Temple's bound for HeH₈⁹⁺ as a piece of the square lattice

Nuclei 1–9, of charges 1, 1, 1, 1, 2, 1, 1, 1, 1, are fixed in the xy plane at (0,1), (1,0), (1,1), (1,2), (1,3), (2,3), (3,3), (3,4) and (4,3), in units of 1.2. An electron in ℝ³, at distances r₁, …, r₉ from them, has H = −½Δ − 1/r₁ − 1/r₂ − 1/r₃ − 1/r₄ − 2/r₅ − 1/r₆ − 1/r₇ − 1/r₈ − 1/r₉ in atomic units. We enclose its ground energy E from a trial function's mean ⟨H⟩ and variance σ².

Bounds are rounded outwards (lower ones down, upper ones up), and gaps come from the printed numbers. Each basis's ⟨H⟩ and Eckart's numerator are rounded up, and ρ and Eckart's denominator down.

The point group C₂v makes the sites within {1,8}, {2,9}, {3,7} and {4,6} equivalent. The distances, which the sums use unrounded, are
site | to 1,8 | to 2,9 | to 3,7 | to 4,6 | to 5 | others' charge/distance, summed | ⟨H⟩ in its 1s orbital
1 | 5.09 | 1.70, 5.37 | 1.2, 4.33 | 1.70, 3.39 | 2.68 | 3.67 | −3.88
2 | 1.70, 5.37 | 5.09 | 1.2, 4.33 | 2.4, 3.79 | 3.6 | 3.27 | −3.54
3 | 1.2, 4.33 | 1.2, 4.33 | 3.39 | 1.2, 2.68 | 2.4 | 4.46 | −4.43
4 | 1.70, 3.39 | 2.4, 3.79 | 1.2, 2.68 | 1.70 | 1.2 | 5.03 | −4.90
5 | 2.68 (×2) | 3.6 (×2) | 2.4 (×2) | 1.2 (×2) | – | 3.80 | −5.75

The ground state has no node, so the group leaves it unchanged, and all trial functions below are invariant too. If ρ is at most the next level of that symmetry, then ⟨(H−E)(H−ρ)⟩ ≥ 0, so E ≥ ⟨H⟩ − σ²/(ρ − ⟨H⟩) once ⟨H⟩ < ρ. Birman–Schwinger with N Sturmian shells on each of the 9 sites and a bounded tail certifies these floors under the first three such levels:
N | lowest | second | third | time
2 | −11.0 | −8.34 | −8.13 | 20 ms
4 | −7.09 | −5.59 | −4.96 | 30 ms
6 | −6.27 | −5.04 | −4.28 | 80 ms
8 | −6.10 | −4.88 | −4.10 | 0.3 s
11 | −6.032 | −4.826 | −4.039 | 3.4 s
So take ρ = −4.83.

As a first trial function u, add up
−e^(−0.4rᵢ²) + e^(−3rᵢ²) for i = 3,7;
2e^(−0.4rᵢ²) + 3e^(−3rᵢ²) for i = 4,6;
10e^(−3r₅²).
With T = −½Δ and V = T − H, normalized u has ⟨T⟩ = 1.696, ⟨V⟩ = 7.482, ‖Tu‖² = 9.18, 2⟨Tu,Vu⟩ = 36.45 and ⟨V²⟩ = 65.66. So ⟨H⟩ is in [−5.786, −5.785] and σ² = ‖Hu‖² − ⟨H⟩² ≈ 9.18 − 36.45 + 65.66 − 33.47, from unrounded integrals, is at most 4.93, which gives E ≥ −5.786 − 4.93/0.955 ≥ −11.0.

Now give each site Gaussians with exponents 0.08×2.5ʲ, j = 0–31 for s, 1–10 for p, 1–6 for d and 2–4 for f, and keep their combinations of that symmetry; the interval integrals take 32 s. Temple uses the Ritz vector, and Lehmann's bound is Temple's maximized over the basis, which grows in j or in angular momentum, whichever gives the smaller σ². The split is the percentage of σ² within 0.06 of a site, from 0.06 to 0.6, and beyond 0.6 (uncertified).
basis | size | ⟨H⟩ | σ² ≤ | split | Temple | Lehmann | its gap/(−E)
s, j≤3 | 20 | −5.800 | 3.43 | 35/54/11 | −9.34 | −7.81 | 34%
s, j≤6 | 35 | −5.963 | 2.74 | 81/16/3 | −8.39 | −6.91 | 16%
s, j≤10 | 55 | −5.969 | 0.687 | 76/13/11 | −6.58 | −6.31 | 5.7%
s, j≤15 | 80 | −5.969 | 0.220 | 26/38/36 | −6.17 | −6.13 | 2.7%
sp, j≤15 | 170 | −5.9965 | 0.0666 | 83/9/8 | −6.054 | −6.041 | 0.74%
sp, j≤20 | 195 | −5.9965 | 0.0172 | 35/35/30 | −6.012 | −6.010 | 0.23%
spd, j≤20 | 279 | −5.99727 | 0.00586 | 94/3/3 | −6.0023 | −6.0020 | 0.079%
spd, j≤25 | 304 | −5.997272 | 0.000965 | 64/19/17 | −5.99810 | −5.99798 | 0.012%
spd, j≤31 | 334 | −5.997272 | 0.000438 | 19/42/39 | −5.99765 | −5.99755 | 0.0046%
spdf, j≤31 | 388 | −5.9972810 | 0.000154 | 37/33/30 | −5.997413 | −5.997378 | 0.0016%
In the last row Temple's bound is 0.000154/1.17 ≈ 0.00013 under ⟨H⟩, and beats the Sturmian floor −6.032.

Raising the top exponent from 7.3×10⁶ to 7.1×10⁸ divides σ² by 6.1 and lifts Temple's bound by 0.0042, while the unrounded ⟨H⟩ moves by less than 10⁻⁹. A missing cusp costs variance in proportion to (charge × ψ)² at the site. The best ψ has |ψ| = 0.033 at {1,8}, |ψ| = 0.010 at {2,9}, |ψ| = 0.090 at {3,7}, |ψ| = 0.42 at {4,6} and |ψ| = 1.4 at {5}, which, counting every site, predicts shares of <1%, <1%, <1%, 4% and 95%; within 0.06 of the sites, the row spd, j≤20 has <1%, <1%, <1%, 4% and 95%. In the row s, j≤6, Lehmann's vector cuts Temple's error, measured from −5.9972810, 2.6-fold although only 55% of it is the wanted state; 44% is the last row's second Ritz state, at −4.80.

Leaving out some of the 388 functions moves the two unrounded bounds as follows:
left out | ⟨H⟩ rises by | Lehmann falls by
j>10 | 2.6×10⁻⁵ | 0.18
exponents up to 0.2 | 3.2×10⁻⁶ | 1.4×10⁻⁵
p | 0.00099 | 0.017
d | 0.00046 | 0.0047
f | 8.1×10⁻⁶ | 0.00016
those on {1,8} | 7.8×10⁻⁵ | 0.00045
those on {2,9} | 6.3×10⁻⁶ | 7.8×10⁻⁵
those on {3,7} | 0.00045 | 0.0011
those on {4,6} | 0.012 | 0.070
those on {5} | 0.13 | 0.11

The second level's floor from N = 2, −8.34, is under E itself and can't serve as ρ. With ρ = −5.59 from N = 4, Temple's last gap would be 0.00038 in place of 0.00013. Lehmann's method with two levels under ρ = −4.04 gives E ≥ −5.997339. Its floor for the second level of this symmetry, with the second Ritz value, puts that level in [−4.801215, −4.801138], which is [1.19606, 1.19621] above E. By Eckart's inequality, at most (⟨H⟩ − E)/(ρ − E) ≤ 5.8×10⁻⁵/1.16 ≤ 5.0×10⁻⁵ of the last Ritz vector's squared norm lies outside the true state. Altogether −5.997339 ≤ E ≤ −5.997281.